Choosing N-representability conditions beyond P, Q and G: 12 electrons in 8 orbitals of NiO(CH₃)⁻ with its Ni–O bond stretched to 1.85 Å

NiO(CH₃)⁻, linear at the metal, with its Ni–O bond stretched from 1.62 to 1.85 Å. Its heavy atoms lie along y. Bond lengths in Å: Ni–C 1.96. We keep 12 electrons in 8 delocalized ROHF/def2-SVP orbitals of the triplet, named by their main parts, and freeze the other 34. Filled in the mean field: 1 = s(O) + σ(Ni–O), 2 = σ(Ni–C), 3 = s(O) − σ(Ni–O), 4 = px(O), 5 = pz(O). Half filled: 6 = d(Ni), 7 = d′(Ni). Empty: 8 = σ*(O–Ni–C).

H = Σ h_pq E_pq + ½ Σ (pq|rs)(E_pq E_rs − δ_qr E_ps), where E_pq = a_p†a_q + b_p†b_q, and a and b annihilate up and down electrons. Our bounds are for this finite model, defined by these rounded integrals, with h_pq = h_qp, (pq|rs) = (qp|rs) = (rs|pq) and all others zero. Repulsion integrals under 8 were replaced by their mean field. All energies are in millihartree.
h11 = −6002, h22 = −3022, h33 = −4945, h44 = −5133, h55 = −5133, h66 = −4550, h77 = −4550, h88 = −3442, h12 = 119, h13 = 22, h18 = −489, h23 = 455, h28 = 61, h38 = 757, h46 = 52, h57 = 52
(11|11) = 734, (11|22) = 185, (11|33) = 613, (11|44) = 668, (11|55) = 668, (11|66) = 302, (11|77) = 302, (11|88) = 359, (22|22) = 503, (22|33) = 214, (22|44) = 185, (22|55) = 185, (22|66) = 360, (22|77) = 360, (22|88) = 295, (33|33) = 565, (33|44) = 551, (33|55) = 551, (33|66) = 322, (33|77) = 322, (33|88) = 339, (44|44) = 656, (44|55) = 595, (44|66) = 303, (44|77) = 299, (44|88) = 337, (55|55) = 656, (55|66) = 299, (55|77) = 303, (55|88) = 337, (66|66) = 1025, (66|77) = 935, (66|88) = 374, (77|77) = 1025, (77|88) = 374, (88|88) = 307
(13|13) = 120, (14|14) = 131, (15|15) = 131, (18|18) = 44, (23|23) = 35, (28|28) = 45, (34|34) = 31, (35|35) = 31, (38|38) = 73, (45|45) = 31, (46|46) = 18, (48|48) = 14, (57|57) = 18, (58|58) = 14, (67|67) = 45
(11|12) = −27, (11|13) = 15, (11|18) = 92, (11|23) = −84, (11|38) = −157, (11|46) = −48, (11|57) = −48, (22|12) = 11, (22|13) = −17, (22|23) = 74, (22|28) = 67, (22|38) = 49, (22|46) = 20, (22|57) = 20, (33|12) = −23, (33|13) = 32, (33|18) = 52, (33|23) = −69, (33|38) = −125, (33|46) = −29, (33|57) = −29, (44|12) = −25, (44|13) = 20, (44|18) = 75, (44|23) = −73, (44|38) = −128, (44|46) = −46, (44|57) = −39, (55|12) = −25, (55|13) = 20, (55|18) = 75, (55|23) = −73, (55|38) = −128, (55|46) = −39, (55|57) = −46, (66|12) = 16, (66|13) = −58, (66|23) = −10, (66|28) = −47, (66|38) = 39, (66|46) = 88, (66|57) = 78, (77|12) = 16, (77|13) = −58, (77|23) = −10, (77|28) = −47, (77|38) = 39, (77|46) = 78, (77|57) = 88, (88|13) = −31, (88|18) = 35, (88|23) = −8, (88|38) = −24
(12|13) = −22, (12|38) = 13, (13|18) = −42, (13|23) = −10, (13|28) = 10, (13|38) = −19, (13|46) = −15, (13|57) = −15, (14|16) = −17, (14|48) = 14, (15|17) = −17, (15|58) = 14, (18|38) = −30, (18|46) = −9, (18|57) = −9, (23|28) = 25, (23|38) = 33, (38|46) = 23, (38|57) = 23, (46|57) = 15

How cheaply can we bound the energy E of the lowest triplet to within 0.04? The variational 2-RDM (two-electron reduced density matrix) lower bound, or bootstrap, is a semidefinite program. Its unknowns are the one- and two-body moments (expectation values), and it minimizes ⟨H⟩ under conditions that the true state meets. The moments that it finds, the minimizer, need not be those of any state. They can be taken real, and averaged over spin rotations and the changes of orbitals' signs that leave H unchanged. For an open shell, averaging over rotations makes the program smaller but the bound weaker. We start with the sum rules ⟨N⟩ = 12, ⟨E_pq N⟩ = 12⟨E_pq⟩ and ⟨S²⟩ = 2, and with ⟨O†O⟩ ≥ 0 for every O that removes two electrons (the P condition), adds two (Q) or moves one (G). At each step we try further conditions, going on to larger ones, up to a limit, if none gains much. We shortlist them by their results, and from that list keep the cheapest that meets the target, or else the cheapest that gains at least nine tenths as much as the best.

For orbital 1, say, α1 = a1†a1, β1 = b1†b1, α1′ = 1 − α1, n1 = E11, m1 = 2 − n1, q1 = n1 − 1, S1 is its spin, and z1, s1 and d1 project on zero, single and double occupation. A configuration lists the number of electrons in each orbital. The upper bound comes from a trial state, here the lowest triplet eigenvector, at −30632.959. Its main configurations, with their weights rounded down, are 22222110 97.8%, 22022112 0.98%, 22112211 0.19%, 22121121 0.19%, 22122111 0.14%, 22212210 0.13%. Numbers are computed in floating point unless they are called proved. Proved bounds are rounded outwards. Unproved energies and gains can be off by 1 in their last digit, as we round them so that they add up. Working uses the printed numbers, an expectation value given without working uses the unrounded moments, and a 0 may be a small number rounded.

Step 1. P, Q and G give −30634.235, which leaves a gap of 1.276. We show a few of the moments, rounded, in units of 10⁻⁴. We mostly pick ones that differ a lot from the trial state's, or that a test below depends on.
moment | meaning | trial state | minimizer
m4 | holes in px(O) | 41 | 92
m5 | holes in pz(O) | 41 | 92
q6 | excess electrons in d(Ni) | 38 | 67
q6q7 | excess electrons in d(Ni) times excess electrons in d′(Ni) | 3 | −31
E64 | an electron from px(O) to d(Ni) | 326 | 449
E75 | an electron from pz(O) to d′(Ni) | 326 | 449
E75q6 | an electron from pz(O) to d′(Ni), times excess electrons in d(Ni) | −9 | −38
Against the trial state, the minimizer changes the terms of H that move no electrons by +2.53. Among the others, it saves most on moving an electron from px(O) to d(Ni) (−0.87), then an electron from pz(O) to d′(Ni) (−0.87), then two electrons from px(O) and pz(O) to d(Ni) and d′(Ni) (−0.65).

Erdahl's T1 condition is ⟨O†O + OO†⟩ ≥ 0 for any sum O of products of three annihilators. The three-body terms cancel. T2 is like T1, but for products of a creator followed by two annihilators. The negative eigenvalues of the whole T1 matrix, over spin orbitals, add up to −100 in those units, with most weight on products of the orbitals 388 (29%), 488 (13%), 588 (13%) and 288 (6%). Those of T2 add up to −834, led by 8†38 (4%), 4†77 (3%), 5†66 (3%) and 8†88 (3%).

To find the numbered tests, we scan thousands of simple inequalities at the minimizer, and pick a few that it breaks, favouring short ones with a large estimated gain.

(1) This tests the amplitude for moving an electron from pz(O) to d′(Ni) with the T2 operators u = b5†a6b6 and v = b7†a6b6, writing (u,v) for ⟨u†v + vu†⟩.
(u,u) = ⟨β5′α6β6 + β5α6′β6′⟩ = ⟨1 − β5′ − α6 − β6 + β5′α6 + β5′β6 + α6β6⟩ = 10000 − 46 − 5033 − 5033 + 24 + 17 + 67 = −4, which is already impossible
(v,v) = ⟨α6β6β7′ + α6′β6′β7⟩ = ⟨β7 + α6β6 − α6β7 − β6β7⟩ = 5033 + 67 − 1706 − 3345 = 49
(u,v) = ⟨b7†b5 − b7†b5α6 − b7†b5β6⟩ = 224 − 143 − 62 = 19
For O = 3u − v, (O,O) = 9(−4) + 49 − 6(19) = −101, which is impossible. The trial state gives 3.9.

(2) X = q6 + q7, the electrons in d(Ni) and d′(Ni) less 2, takes integer values, so X² ≥ X.
⟨X⟩ = ⟨q6 + q7⟩ = 67 + 67 = 134
⟨X²⟩ = ⟨2 − s6 − s7 + 2 q6q7⟩ = 20000 − 9932 − 9932 + 2(−31) = 74
⟨½X(X − 1)⟩ = ½(74) − ½(134) = −30, which is impossible. The trial state gives 2.7.

T2′ extends T2 by letting each of its two squares add its own single annihilators, on any of the same orbitals, to O. Braces limit O to some orbitals. Three sets in braces give the orbitals for each of O's three factors. Doublet or quartet limits O to that spin. We can ask that a few orbitals have a positive reduced density matrix, with only the electron numbers and spins that the other orbitals can complete. Its higher moments are new unknowns, shared with any other condition on those orbitals.
A condition's cost is its number of Lagrange multipliers: one for an equation or inequality, and r(r + 1)/2 for each spin block with r rows, which makes 6304 for P, Q and G. Its least eigenvalue is that of its matrix at the current minimizer, in the moments' units, with a row for each distinct product of operators. Its gain is the rise in the bound when we add it and solve again. A density matrix has a row for each allowed state. Higher moments are chosen to make the least eigenvalue as large as possible, even where kept conditions share them.
To search for good orbitals for a type of condition, we estimate the gains of many choices, solve with up to three of the most promising, and list the best. Other candidates may just take the orbitals of a numbered test. In all we solve with 13 conditions, and list 9.
condition | cost | least eigenvalue | gain
(1) with any coefficients | 3 | −11 | 0.009
density matrix of {6,7} | 14 | −6.0 | 0.377
(2) for every choice of orbitals | 28 | – | 0.377
T2′ on {5,6} | 81 | −4.7 | 0.002
(1) for every choice of orbitals | 336 | – | 0.014
density matrix of {4,5,6,7} | 427 | −1.6 | 1.120
T1 on {2,3,5,7,8} | 875 | −7.8 | 0.003
doublet T2 on {4,5,6,7}†{6,7}{4,5,6,7} | 1176 | −15 | 0.062
quartet T2 on {1,2,3,5,8} | 1275 | −3.7 | 0.099
We keep the density matrix of {4,5,6,7}, and the gap falls to 0.156.

Step 2. The unit is now 10⁻⁶.
moment | meaning | trial state | minimizer
d8 | σ*(O–Ni–C) doubly occupied | 12856 | 13087
z2 | σ(Ni–C) empty | 1149 | 1253
S6·S8 | spin correlation of d(Ni) and σ*(O–Ni–C) | −15 | 1397
S7·S8 | spin correlation of d′(Ni) and σ*(O–Ni–C) | −15 | 1397
E82² | a pair from σ(Ni–C) to σ*(O–Ni–C) | −66772 | −69586

The negative eigenvalues of T1 add up to −2439, led by 388 (37%), 288 (11%), 338 (10%) and 668 (7%). Those of T2 add up to −26027, led by 8†68 (6%), 8†78 (6%), 8†38 (4%) and 2†38 (4%).

(3) This tests the amplitude for moving an electron from orbital 3 to σ*(O–Ni–C) with the T2 operators u = b2†a2a8, v = b1†a1a3 and w = b8†a3a8.
(u,u) = ⟨α2β2′α8 + α2′β2α8′⟩ = ⟨α2′ − α2′β2′ − α2′α8 + β2′α8⟩ = 1417 − 1253 − 1417 + 1259 = 6
(v,v) = ⟨α1β1′α3 + α1′β1α3′⟩ = ⟨β1′ − α1′β1′ + α1′α3′ − β1′α3′⟩ = 889 − 235 + 1 − 538 = 117
(w,w) = ⟨α3α8β8′ + α3′α8′β8⟩ = ⟨α8 − α3′α8 + α3′β8 − α8β8⟩ = 15837 − 13407 + 10850 − 13087 = 193
(u,v) = 0
(u,w) = ⟨−a2†b8†b2a3⟩ = 48
(v,w) = ⟨a1†b8†b1a8⟩ = 111
For O = 3u + v − w, (O,O) = 9(6) + 117 + 193 + 6(0) − 6(48) − 2(111) = −146, which is impossible. The trial state gives 37. Mixing in 146/183 ≈ 80% of the trial state would repair it, so alone it can close at most that much of the gap.

We solve with 25 conditions, and list 12. From a long list like this one we also drop some at random, but never the best of all.
condition | cost | least eigenvalue | gain
(3) alone | 1 | – | 0.001
density matrix of {6,7} | 14 | 6.3 | 0.000
T2′ on {2,3,8} | 606 | −135 | 0.009
T2 on {1,2,8}†{3,8}{1,2,3} | 681 | −131 | 0.010
quartet T2 on {1,2,3,6,8} | 1275 | −138 | 0.011
doublet T2 on {1,2,3,5,8}†{1,3,7}{2,7,8} | 3655 | −991 | 0.006
T1 on {1,2,3,4,5,6,8} | 6958 | −440 | 0.009
T2′ on {1,2,3,5,7,8}†{2,7,8}{3,5,7,8} | 10263 | −965 | 0.016
T2′ on {2,3,5,7,8} | 10455 | −909 | 0.016
all of T1 | 15792 | −651 | 0.023
doublet T2 on {2,3,4,5,6,7,8}†{2,5,6,8}{2,3,5,7,8} | 23653 | −836 | 0.026
quartet T2 | 25200 | −141 | 0.027
The last addition has cut the gain of the density matrix of {6,7} from 0.377 to 0.000. We keep doublet T2 on {2,3,4,5,6,7,8}†{2,5,6,8}{2,3,5,7,8}, and the gap falls to 0.130.

Step 3.
moment | meaning | trial state | minimizer
z2 | σ(Ni–C) empty | 1149 | 1198
m3n8 | holes in orbital 3 times electrons in σ*(O–Ni–C) | 47969 | 48345
S4·S6 | spin correlation of px(O) and d(Ni) | 0 | −397
S7·S8 | spin correlation of d′(Ni) and σ*(O–Ni–C) | −15 | 1003
E64 | an electron from px(O) to d(Ni) | 32626 | 33590

The negative eigenvalues of T1 add up to −1237, led by 388 (48%), 288 (23%), 778 (12%) and 188 (4%). Those of T2 add up to −15699, led by 8†78 (6%), 8†66 (4%), 2†48 (3%) and 6†78 (3%).

(4) X = β2′ + α8 − α2′ − α3′ takes integer values, so X(X − 1) ≥ 0.
⟨½X(X − 1)⟩ = ⟨α2′ + α3′ − α2′β2′ + α2′α3′ − β2′α3′ − α2′α8 + β2′α8 − α3′α8⟩ = 1367 + 13392 − 1198 + 12 − 40 − 1366 + 1206 − 13392 = −19, which is impossible. The trial state gives 2.8.

condition | cost | least eigenvalue | gain
(4) alone | 1 | – | 0.001
(4) for every choice of orbitals | 168 | – | 0.001
all of T1 | 15792 | −427 | 0.017
quartet T2 | 25200 | −89 | 0.017
T2′ on {1,2,3,4,5,6,7,8}†{1,2,3,6,8}{2,3,6,7,8} | 48876 | −615 | 0.063
We keep T2′ on {1,2,3,4,5,6,7,8}†{1,2,3,6,8}{2,3,6,7,8}, and the gap falls to 0.067.

Step 4. The unit is now 10⁻⁵.
moment | meaning | trial state | minimizer
S4·S6 | spin correlation of px(O) and d(Ni) | 0 | −16
S6·S8 | spin correlation of d(Ni) and σ*(O–Ni–C) | −1 | 14
S7·S8 | spin correlation of d′(Ni) and σ*(O–Ni–C) | −1 | 16
E85² | a pair from pz(O) to σ*(O–Ni–C) | −2327 | −2629
E74E65 | electrons from px(O) to d′(Ni) and from pz(O) to d(Ni) | 1454 | 1646
Against the trial state, the minimizer changes the terms of H that move no electrons by +0.168. Among the others, it saves most on moving two electrons from px(O) and pz(O) to d(Ni) and d′(Ni) (−0.057), then a pair from pz(O) to σ*(O–Ni–C) (−0.042), then an electron from px(O) to d(Ni) (−0.042).

The negative eigenvalues of T1 add up to −103, led by 388 (50%), 288 (17%), 778 (12%) and 377 (10%). Those of T2 add up to −562, led by 8†77 (9%), 3†77 (6%), 7†78 (6%) and 8†67 (5%).

The stability condition is ⟨[O†, [H, O]]⟩ ≥ 0 for every combination O of the E_pq, which keeps N and S and so can't lower the energy.
condition | cost | least eigenvalue | gain
stability condition | 2080 | – | 0.000
T2′ on {1,3,5,7,8} | 10455 | −66 | 0.005
all of T1 | 15792 | −42 | 0.007
quartet T2 | 25200 | −2.8 | 0.001
We keep all of T1, and the gap falls to 0.060.

In one more step we solve with 3 conditions, but the one that we would keep narrows the gap by only 1%. We stop without it.

These four additions cost 88748, and fall short of the target. Leaving out each addition in turn would lose 0.216, 0.000, 0.053 and 0.007. For comparison, P, Q and G would leave 1.194 with all of T1 at a cost of 15792, or 0.045 with all of T2′ at a cost of 164856.

For the member of the multiplet with Sz = S, which S₊ annihilates, instead of the average over rotations, P, Q and G alone would cost 18200 and leave an energy gap of 0.245.

For the conditions that we kept, the Lagrange multipliers write H as a constant plus terms with nonnegative expectation values (a sum-of-squares certificate, too long to print). Rounding them and the trial state, checking in exact arithmetic and rounding the result outwards proves −30633.020 ≤ E ≤ −30632.959.
Evaluating the certificate in the trial state shows where the remaining gap is, rounded so as to add up: 0.016 in Q, 0.019 in G, 0.006 in the density matrix of {4,5,6,7}, 0.016 in T2′ on {1,2,3,4,5,6,7,8}†{1,2,3,6,8}{2,3,6,7,8} and 0.003 in all of T1. The other conditions have under 0.001 each.